Stretching zero-point energy of dimethyl telluride

Consider the 8 bonds of dimethyl telluride (SMILES C[Te]C), leaving out all other motion: 1 and 2 are C–Te (2.178 Å, a = 1.4 Å⁻¹); 3, 4, 5 and 6 are C–H (1.098 Å, a = 1.94 Å⁻¹); 7 and 8 are C–H (1.099 Å, a = 1.93 Å⁻¹). With Δrᵢ a bond's extension and aᵢ its Morse parameter, let xᵢ = aᵢΔrᵢ ∈ ℝ, pᵢ = −i∂/∂xᵢ and yᵢ = 1 − exp(−xᵢ). Wilson's kinetic matrix and B3LYP/def2-SVP force constants, rounded and without couplings under 0.4%, give symmetric matrices g and f. In cm⁻¹, H = p·gp + y·fy, with

p·gp = 3.01(p₁² + p₂²) + 68.2(p₃² + p₄² + p₅² + p₆²) + 67.5(p₇² + p₈²) − 0.04p₁p₂ − 2.6(p₁p₃ + p₁p₄ + p₂p₅ + p₂p₆) − 2.2(p₁p₇ + p₂p₈) − 3.7(p₃p₄ + p₅p₆) − 3.5(p₃p₇ + p₄p₇ + p₅p₈ + p₆p₈),
y·fy = 27300(y₁² + y₂²) + 36200(y₃² + y₄² + y₅² + y₆²) + 36600(y₇² + y₈²) + 380(y₁y₃ + y₁y₄ + y₂y₅ + y₂y₆) + 270(y₁y₅ + y₁y₆ + y₂y₃ + y₂y₄) + 420(y₁y₇ + y₂y₈).

Bound its lowest eigenvalue E. All claims are about this model, not about experiment.

Bounds, including any figure marked "at least", are rounded outwards (lower ones down, upper ones up); within lower bounds, ε and d·η/2 are rounded up, and the bonds' energies down. The percentages below come from the printed numbers.

Uncoupled, each bond would be a Morse oscillator with energy √(gᵢᵢfᵢᵢ) − gᵢᵢ/4, in all 2·285.906 + 4·1554.204 + 2·1554.907 = 9898.442. Since |2gᵢⱼpᵢpⱼ| ≤ ε(gᵢᵢpᵢ² + gⱼⱼpⱼ²) for ε = |gᵢⱼ|/√(gᵢᵢgⱼⱼ), and likewise for f, paying for the cross terms leaves the shares (0.733, 0.733, 0.855, 0.855, 0.855, 0.855, 0.87, 0.87) of the gᵢᵢ and (0.969, 0.969, 0.988, 0.988, 0.988, 0.988, 0.993, 0.993) of the fᵢᵢ. So E ≥ 2·241.03 + 4·1429.55 + 2·1446.23 = 9092.72, and with one quantum in bond 1 the next level is at least 9571.49.

Completing a square with any vector field F(x) gives p·gp ≥ div F − F·g⁻¹F. Take F = N(y − η) for a matrix N with diagonal d, so that div F = Σdᵢ(1 − yᵢ), and put η = f⁻¹d/2. What remains is a quadratic form, and

E ≥ tr N − d·η/2 whenever f − Nᵀg⁻¹N ⪰ 0.

For N = diag(203.5, 203.5, 1492.4, 1492.4, 1492.4, 1492.4, 1500.8, 1500.8) that matrix has the pivots 13200, 13200, 2920, 2170, 2920, 2170, 155, 27.5, and E ≥ 9378.2 − 92.82. The choice N = √(gf) makes the matrix vanish. Its trace is half the sum of the harmonic frequencies 564.5, 568.3, 3059.2, 3060.1, 3182.8, 3182.8, 3184.8, 3184.8, which before their rounding is at least 9993.663. It has d = (283.88, 283.88, 1570.79, 1570.79, 1570.79, 1570.79, 1571.38, 1571.38) and η = (0.00452, 0.00452, 0.0217, 0.0217, 0.0217, 0.0217, 0.0214, 0.0214), whose unrounded values give d·η/2 ≤ 103.007.

From above, take the product of exp(−bᵢ(1 − mᵢ)xᵢ + bᵢyᵢ), with b = (95.24, 95.24, 23.04, 23.04, 23.04, 23.04, 23.29, 23.29) and means ⟨y⟩ = m = (0.00457, 0.00457, 0.0217, 0.0217, 0.0217, 0.0217, 0.0214, 0.0214). Its energy is 4898.26 (kinetic) + 4897.37 (variances) + 103.19 (m·fm). Ritz's method multiplies it by polynomials in y. Each distance below is to the best opposite bound, 9890.656 or 9890.684, relative to the anharmonic correction 103.007.

method | bound | distance | time
N diagonal | ≥ 9285.38 | 588% | 50 ms
N on bonds that meet (34 entries) | ≥ 9882.7 | 7.8% | 40 ms
N full (64 entries) | ≥ 9890.656 | 0.027% | 40 ms
degree 0 (1 function) | ≤ 9898.9 | 8.0% | 50 ms
degree 2 (45 functions) | ≤ 9890.86 | 0.20% | 60 ms
degree 4 (495 functions) | ≤ 9890.686 | 0.029% | 100 ms
degree 6 (3003 functions) | ≤ 9890.684 | 0.027% | 200 ms

Temple's inequality cannot start, since 9571.49 is 319 below the trial energy. So 9890.656 ≤ E ≤ 9890.684 for dimethyl telluride, and the uncoupled value is too high by at least 7.7.

Forcing some entries of N to zero, and maximizing its trace again, shows what the 5 kinds of pair with the largest |NᵢⱼNⱼᵢ| are worth; the loss is the fall in the lower bound. Couplings are relative to the geometric mean of the diagonal, and the correlation of the y's is the Ritz state's.

pairs | bonds | in g | in f | correlation | loss
(3,4) (5,6) | C–H, C–H | −0.027 | 0 | −0.014 | 84
(3,7) (4,7) (5,8) (6,8) | C–H, C–H | −0.026 | 0 | −0.013 | 110
(1,3) (1,4) (2,5) (2,6) | C–Te, C–H | −0.091 | 0.006 | −0.036 | 170
(1,7) (2,8) | C–Te, C–H | −0.077 | 0.007 | −0.031 | 96
(1,2) | C–Te, C–Te | −0.007 | 0 | −0.003 | 1.4

For other masses, recalculate the full N, and the Ritz value at degree 6 with b and m adapted to the new g. A deuteron on bond 3 makes g₃₃ = 36.75 and 9479.454 ≤ E ≤ 9479.485. A deuteron on bond 7 makes g₇₇ = 36.37 and 9479.433 ≤ E ≤ 9479.464. These brackets do not decide which site is lowest.

Gaps and ratios use the printed bounds unless stated. Intermediate decimals and uncertified values are each rounded from full precision. The final lower bound is that of the full N, kept to eight decimals.